H at 0.8 bohr from a hard wall, in a magnetic field of 4: a two-sided bound from Temple's inequality, and the terms that raise the lower bound

An electron moves at distance r from a nucleus of charge 1 fixed at the origin. A magnetic field of strength 4 is parallel to z. In the symmetric gauge, and with spin left out, it adds 4²/8 times the squared distance from the axis. A hard wall confines it to z ≥ −0.8. E is the lowest level with angular momentum 0 about the z axis. In atomic units
  H = −∇²/2 + V, with V = 2(r² − z²) − 1/r.
The task is to bound E from both sides, without a basis set. Proved bounds are rounded outwards at each step, starting from unrounded values. The window and the final percentages come from the printed energies, and a number after “at most” is rounded up.

The configurations are |z| ≤ r with z ≥ −0.8. The lowest state is unique and has no nodes, so it is a function of r and z. With Δ = ∇²,
  |∇r|² = 1, |∇z|² = 1, ∇r·∇z = z/r, Δr = 2/r, Δz = 0.

Let E₁ be the next level among states of this form, or the start of their continuum if there is none. On these states (H − E)(H − E₁) ≥ 0, as no level lies between. For a trial state with mean ⟨H⟩ < E₁ and variance σ² = ⟨H²⟩ − ⟨H⟩², that gives
  ⟨H⟩ − σ²/(E₁ − ⟨H⟩) ≤ E ≤ ⟨H⟩ (Temple's inequality).
E₁ may be replaced by a proved lower bound that is still above ⟨H⟩, but not by a variational estimate, which is too high. So first bound E₁ from below.

Leaving out the wall can only lower each level. Share the kinetic energy between K = −κ∇²/2 − 1/r and L = −η²∇²/2 + 2(r² − z²), with κ + η² = 1.
Take K first. This is hydrogen-like, with levels −1/(2κn²), and among all states with this angular momentum about the axis there is one with n = 1 below those with n = 2. So its two lowest levels are at least K₀ = −1/(2κ) and K₁ = −1/(8κ).
Now take L. This is an oscillator with frequencies 2η across the axis and 0 along it. Motion along the axis is free, so the spectrum is continuous from its lowest point. So its two lowest levels are at least L₀ = 2η and L₁ = 2η.
By Weyl's inequality, E₁ is at least K₁ + L₀ and at least K₀ + L₁. Scan η from 0 to 0.95 in steps of 0.05. Some of the results, including the best, are:
  η | K₁ + L₀ | K₀ + L₁
  0 | −0.125 | −0.500
  0.3 | 0.462 | 0.050
  0.6 | 1.004 | 0.418
  0.9 | 1.142 | −0.832
  0.8 | 1.252 | 0.211
The best is η = 0.8, which proves E₁ ≥ 1.252.

So use E₁ ≥ 1.252. Now take ψ = wP exp(−S), where w = 0.8 + z vanishes on the wall. For any function g,
  H(g exp(−S)) = (Wg + ∇S·∇g − Δg/2) exp(−S), with W = V + ΔS/2 − |∇S|²/2.
The variance is the mean square of Hψ/ψ − ⟨H⟩, the deviation of the local energy. Each round shows how much of it lies in a few regions, but chooses its term by scanning a fixed list of 16 terms for P and 3 for S, with S limited to three terms in all. A constant in a denominator is tried at two values, and the better is used. Terms are ranked by the lower bound that they give, or by ⟨H⟩ if they give none. The best term, one of the next four, the one with the lowest ⟨H⟩ and a few drawn at random are shortlisted and optimized more thoroughly, and the best of them is kept. A large variational calculation, which is no part of the proof, is done first to set the regions and the constants, to measure gains and to judge when to stop.
The tables below are only computed. Those of the shortlists use unrounded values, and leave out near-ties with the best. For each state that is kept, P is optimized again after S is rounded, and ⟨H⟩ and σ² are enclosed by quadrature with rigorous error bounds.

Start with S = 2.1r and P = 1.
Then ⟨H⟩ ≈ 1.3864 and σ² ≤ 4.94. As ⟨H⟩ is above 1.252, this gives no lower bound yet.

Round 1. Of four regions, which may overlap, those with the most variance are:
  region | probability | share of σ² | mean deviation there
  r < 0.31 | 11% | 59% | 2.7
  r > 1.6 | 7% | 15% | 1.6
  z < −0.24 | 4% | 16% | −3.9
With all the parameters optimized again for each shortlisted term:
  term | its coefficient | ⟨H⟩ | σ² | lower bound
  r³ in P | −0.033 | 1.321 | 3.73 | none
  1/(0.5 + r + z) in P | −0.11 | 1.379 | 3.66 | none
  r² − z² in S | 0.69 | 1.173 | 0.320 | −2.87
  1/(0.5 + r²) in P | −0.35 | 1.242 | 2.69 | −265
Keep r² − z² in S. Rounded, S = 1.1r + 0.7(r² − z²) and P = 1.
Then ⟨H⟩ ≈ 1.17400 and σ² ≤ 0.316. Temple's correction is at most 0.316/0.0779 ≤ 4.06, which proves −2.89 ≤ E ≤ 1.1741.

Round 2. Of four regions, which may overlap, those with the most variance are:
  region | probability | share of σ² | mean deviation there
  r < 0.31 | 5% | 11% | 0.08
  r > 1.6 | 23% | 7% | 0.23
  z < −0.24 | 2% | 50% | −2.2
With all the parameters optimized again for each shortlisted term:
  term | its coefficient | ⟨H⟩ | σ² | lower bound
  r in P | 0.71 | 1.1544 | 0.312 | −2.04
  z/(2 + r) in P | −1.4 | 1.0540 | 0.0689 | 0.706
  1/(3 + r + z) in P | −11 | 1.0880 | 0.0915 | 0.530
  z in S | 0.68 | 1.0512 | 0.0280 | 0.912
  1/(0.5 + r²) in P | −0.13 | 1.1646 | 0.303 | −2.31
  z³/r in P | −0.054 | 1.1627 | 0.295 | −2.14
Keep z in S. Rounded, S = 0.91r + 0.78(r² − z²) + 0.68z and P = 1.
Then ⟨H⟩ ≈ 1.0511 and σ² ≤ 0.0281. Temple's correction is at most 0.0281/0.200 ≤ 0.141, which proves 0.910 ≤ E ≤ 1.052.

Round 3. Of four regions, which may overlap, those with the most variance are:
  region | probability | share of σ² | mean deviation there
  r < 0.31 | 8% | 30% | 0.01
  r > 1.6 | 6% | 11% | −0.08
  z < −0.24 | 9% | 30% | 0.02
With all the parameters optimized again for each shortlisted term:
  term | its coefficient | ⟨H⟩ | σ² | lower bound
  1/(2 + r²) in P | −0.53 | 1.0497 | 0.0176 | 0.963
  z² in P | 0.047 | 1.0494 | 0.0251 | 0.926
  rz in P | 0.090 | 1.0490 | 0.0198 | 0.951
  z³ in P | 0.013 | 1.0502 | 0.0273 | 0.915
  rz² in P | 0.015 | 1.0500 | 0.0269 | 0.917
  1/(0.5 + r + z) in P | 0.049 | 1.0485 | 0.0128 | 0.985
Keep 1/(0.5 + r + z) in P. Rounded, S = 0.83r + 0.81(r² − z²) + 0.63z and P = 1 + 0.05/(0.5 + r + z).
Then ⟨H⟩ ≈ 1.04854 and σ² ≤ 0.0129. Temple's correction is at most 0.0129/0.203 ≤ 0.0636, which proves 0.9849 ≤ E ≤ 1.0486.

Round 4. Of four regions, which may overlap, those with the most variance are:
  region | probability | share of σ² | mean deviation there
  r < 0.31 | 8% | 9% | −0.02
  r > 1.6 | 8% | 11% | 0.02
  z < −0.24 | 8% | 39% | 0.08
With all the parameters optimized again for each shortlisted term:
  term | its coefficient | ⟨H⟩ | σ² | lower bound
  r³ in P | −0.0094 | 1.0491 | 0.0120 | 0.990
  rz² in P | no gain (meaning under about 1% of what is left to gain)
  z/(2 + r) in P | −0.42 | 1.0484 | 0.0108 | 0.996
  z²/(0.5 + r) in P | −0.11 | 1.0483 | 0.00984 | 1.000
Keep z²/(0.5 + r) in P. Rounded, S = 0.77r + 0.84(r² − z²) + 0.61z and P = 1 + 0.07/(0.5 + r + z) − 0.1z²/(0.5 + r).
Then ⟨H⟩ ≈ 1.04818 and σ² ≤ 0.00987. Temple's correction is at most 0.00987/0.203 ≤ 0.0487, which proves 0.9994 ≤ E ≤ 1.0482.

Round 5. Of four regions, which may overlap, those with the most variance are:
  region | probability | share of σ² | mean deviation there
  r < 0.31 | 8% | 23% | −0.05
  r > 1.6 | 8% | 10% | −0.02
  z < −0.24 | 8% | 47% | 0.03
With all the parameters optimized again for each shortlisted term:
  term | its coefficient | ⟨H⟩ | σ² | lower bound
  r² in P | 0.055 | 1.0485 | 0.00871 | 1.006
  1/(0.2 + r − z) in P | no gain
  1/(2 + r²) in P | −0.36 | 1.0484 | 0.00783 | 1.010
  z³ in P | no gain
  rz in P | 0.021 | 1.0480 | 0.00936 | 1.002
Keep 1/(2 + r²) in P, although rz in P gives a lower ⟨H⟩. Rounded, S = 0.82r + 0.86(r² − z²) + 0.62z and P = 1 + 0.05/(0.5 + r + z) − 0.11z²/(0.5 + r) − 0.34/(2 + r²).
Then ⟨H⟩ ≈ 1.04829 and σ² ≤ 0.00793. Temple's correction is at most 0.00793/0.203 ≤ 0.0391, which proves 1.0091 ≤ E ≤ 1.0483.

Round 6. Of four regions, which may overlap, those with the most variance are:
  region | probability | share of σ² | mean deviation there
  r < 0.31 | 8% | 18% | −0.05
  r > 1.6 | 7% | 8% | −0.055
  z < −0.24 | 8% | 56% | 0.03
With all the parameters optimized again for each shortlisted term:
  term | its coefficient | ⟨H⟩ | σ² | lower bound
  z/(2 + r) in P | −0.31 | 1.04792 | 0.00604 | 1.0183
  1/(3 + r + z) in P | 3.6 | 1.04804 | 0.00484 | 1.0243
  1/(0.5 + r²) in P | 0.026 | 1.04816 | 0.00690 | 1.0143
  z²/(2 + r) in P | 0.27 | 1.04797 | 0.00675 | 1.0149
  r³ in P | 0.0082 | 1.04809 | 0.00726 | 1.0125
Keep 1/(3 + r + z) in P, although z/(2 + r) in P gives a lower ⟨H⟩. Rounded, S = 0.68r + 0.9(r² − z²) + 0.49z and P = 1 + 0.05/(0.5 + r + z) − 0.27z²/(0.5 + r) − 0.9/(2 + r²) + 3.3/(3 + r + z).
Then ⟨H⟩ ≈ 1.04809 and σ² ≤ 0.00495. Temple's correction is at most 0.00495/0.203 ≤ 0.0244, which proves 1.0236 ≤ E ≤ 1.0481.
In one more round, the best term closes less than a fifth of the gap from the last table's best bound to the large calculation's E, so stop here.

The window is 0.025 wide. The large variational calculation gives E ≈ 1.0475 and E₁ ≤ 1.821 (computed). So 98% of the window lies below E, and a better bound on E₁ could cut Temple's correction by at most 74%.